Density-matrix conditions for an eight-dot piece of the triangular lattice in the extended Hubbard model

The dots, with one orbital each, lie on a triangular grid:

 1   2   3   4
   5   6   7   8

The 13 nearest-neighbour bonds are 1–2–3–4, 5–6–7–8, 1–5, 2–5, 2–6, 3–6, 3–7, 4–7 and 4–8. The Hamiltonian is H = −t Σ hᵢⱼ + U Σ nᵢ↑nᵢ↓ + Σ Vᵢⱼnᵢnⱼ, where hᵢⱼ = Σσ (c†ᵢσ cⱼσ + h.c.) hops along a bond. Here t = −1 and U = 12, so energies are in units of |t|. The last sum has each pair of dots once. At r spacings apart, Vᵢⱼ is 2/r rounded to 0.01.

We bound E₀, the lowest energy of this finite lattice model with eight electrons and any spin, by minimizing ⟨H⟩ under conditions that every two-electron density matrix obeys. The dual solutions are verified in interval arithmetic.

Bounds are rounded outwards (lower ones down, upper ones up). Gaps, gains and their percentages come from the printed numbers.

The one-electron levels are −1.925, −1.861, −1 (twice), −0.254, 0.448, 2.115 and 3.477, so eight free electrons close a shell below a gap of 0.746. The best determinant found, which breaks spin symmetry with |n↑ − n↓| up to 0.96, gives E₀ ≤ 37.888 and a Lanczos vector of spin 0 over 4900 determinants gives E₀ ≤ 37.270, a correlation energy of 0.618.

Averaged over spin rotations and the symmetry (1↔8, 2↔7, 3↔6, 4↔5), the one- and two-electron density matrices have 580 distinct entries, which fix ⟨H⟩ and are tied by ⟨Σnᵢ⟩ = 8 and ⟨c†c(Σnᵢ − 8)⟩ = 0. Condition D asks for ⟨A†A⟩ ≥ 0 for every combination A of products cc, which gives blocks of 36 singlet and 28 triplet pairs. Alone, it lets all 28 electron pairs take the ground state of two electrons with the one-body terms divided by 7. That energy is at least 0.3126 for a singlet and 0.3126 for a triplet, so E₀ ≥ 28×(0.3126) = 8.7528. This puts 4.07 electrons in one orbital.

Q does the same for c†c†, and G for c†c less a constant, with 64 charge and 64 spin operators. T1 and T2 ask for ⟨A†A + AA†⟩ ≥ 0 with A made of ccc or of c†cc, in which three-electron terms cancel; T2 has 512 spin-½ and 224 spin-3/2 operators. Symmetry splits the blocks further.

conditions | largest block | seconds | E₀ ≥ | gap/correlation energy
DQ | 20 | 0.2 | 26.739 | 1704%
DG | 32 | 0.4 | 36.136 | 183%
DQG | 32 | 0.8 | 36.413 | 139%
DQG + T1 | 84 | 1.7 | 36.944 | 53%
DQG + T2 terms within a bond | 43 | 1 | 36.599 | 109%
DQG + T2 terms on any two dots | 88 | 1.3 | 36.960 | 50%
DQG + T1 + T2 | 256 | 22 | 37.121 | 24%

The optima found violate the missing conditions by these lowest eigenvalues, for A with a unit vector of coefficients over distinct products of spin orbitals.

optimum | Q (singlet, triplet) | G (charge, spin) | T1 (spin ½, 3/2) | T2 (spin ½, 3/2)
D | −3.0, −3.0 | −12, −12 | −3.0, −3.0 | −12, −12
DQ | imposed | −3.0, −2.0 | −0.50, −0.50 | −3.0, −2.0
DG | −0.10, −0.022 | imposed | −0.17, −0.075 | −0.23, −0.15
DQG | imposed | imposed | −0.15, −0.078 | −0.21, −0.14
DQG + T1 | imposed | imposed | imposed | −0.052, −0.070

A most violated T2 operator at the DQG optimum has 0.2%, 58.2% and 41.6% of its weight on one, two and three dots. Of the 0.708 that T1 and T2 gain together, T1 alone brings 75% and T2 within bonds 26%. Taking one block out of DQG lowers its unrounded bound by 8.589 for G's charge block, 0.366 for G's spin block, 0.277 for Q's singlets and 0.181 for D's singlets, and by under 0.001 for D's triplets or Q's triplets. Some of the uncertified optimal moments compare with the symmetry-averaged trial state's as follows.

moment | DQ | DQG | all five | trial state
⟨n₁⟩ | 1.000 | 1.037 | 1.034 | 1.032
⟨n₂⟩ | 1.000 | 0.982 | 0.981 | 0.985
⟨n₃⟩ | 1.000 | 0.972 | 0.984 | 0.989
⟨n₄⟩ | 1.000 | 1.010 | 1.001 | 0.994
⟨n₁↑n₁↓⟩ | 0.000 | 0.050 | 0.047 | 0.046
⟨n₂↑n₂↓⟩ | 0.000 | 0.028 | 0.028 | 0.027
⟨n₃↑n₃↓⟩ | 0.000 | 0.026 | 0.029 | 0.027
⟨n₄↑n₄↓⟩ | 0.000 | 0.038 | 0.031 | 0.024
⟨h₁₂⟩ | 0.000 | −0.536 | −0.514 | −0.505
⟨h₁₅⟩ | 0.000 | −0.569 | −0.536 | −0.563
⟨h₂₃⟩ | 0.000 | −0.544 | −0.514 | −0.435
⟨h₂₅⟩ | 0.000 | −0.331 | −0.158 | −0.062
⟨h₂₆⟩ | 0.000 | −0.347 | −0.303 | −0.384
⟨S₁·S₂⟩ | 0.000 | −0.321 | −0.348 | −0.370
⟨S₁·S₅⟩ | 0.000 | −0.362 | −0.403 | −0.478
⟨S₂·S₃⟩ | 0.000 | −0.282 | −0.367 | −0.328
⟨S₂·S₅⟩ | 0.000 | −0.020 | 0.078 | 0.174
natural occupation 3 | 1.000 | 1.341 | 1.325 | 1.208
natural occupation 4 | 1.000 | 1.250 | 1.134 | 1.113
natural occupation 5 | 1.000 | 0.830 | 0.872 | 0.888
natural occupation 6 | 1.000 | 0.699 | 0.801 | 0.840

As the electron number N varies, the first three rungs give these lower bounds.

N | best determinant | trial spin | E₀ ≤ | DQ | DG | DQG | last gap/correlation energy
4 | 2.104 | 0 | 1.906 | −0.115 | 1.720 | 1.720 | 94%
5 | 7.675 | 3/2 | 7.234 | 3.584 | 6.615 | 6.623 | 139%
6 | 14.954 | 0 | 14.589 | 8.584 | 13.614 | 13.687 | 247%
7 | 25.017 | 1/2 | 24.433 | 16.495 | 23.182 | 23.270 | 199%
8 | 37.888 | 0 | 37.270 | 26.739 | 36.136 | 36.413 | 139%
9 | 57.519 | 1/2 | 56.510 | 49.459 | 52.968 | 54.858 | 164%
10 | 77.680 | 0 | 76.562 | 72.698 | 72.859 | 75.897 | 59%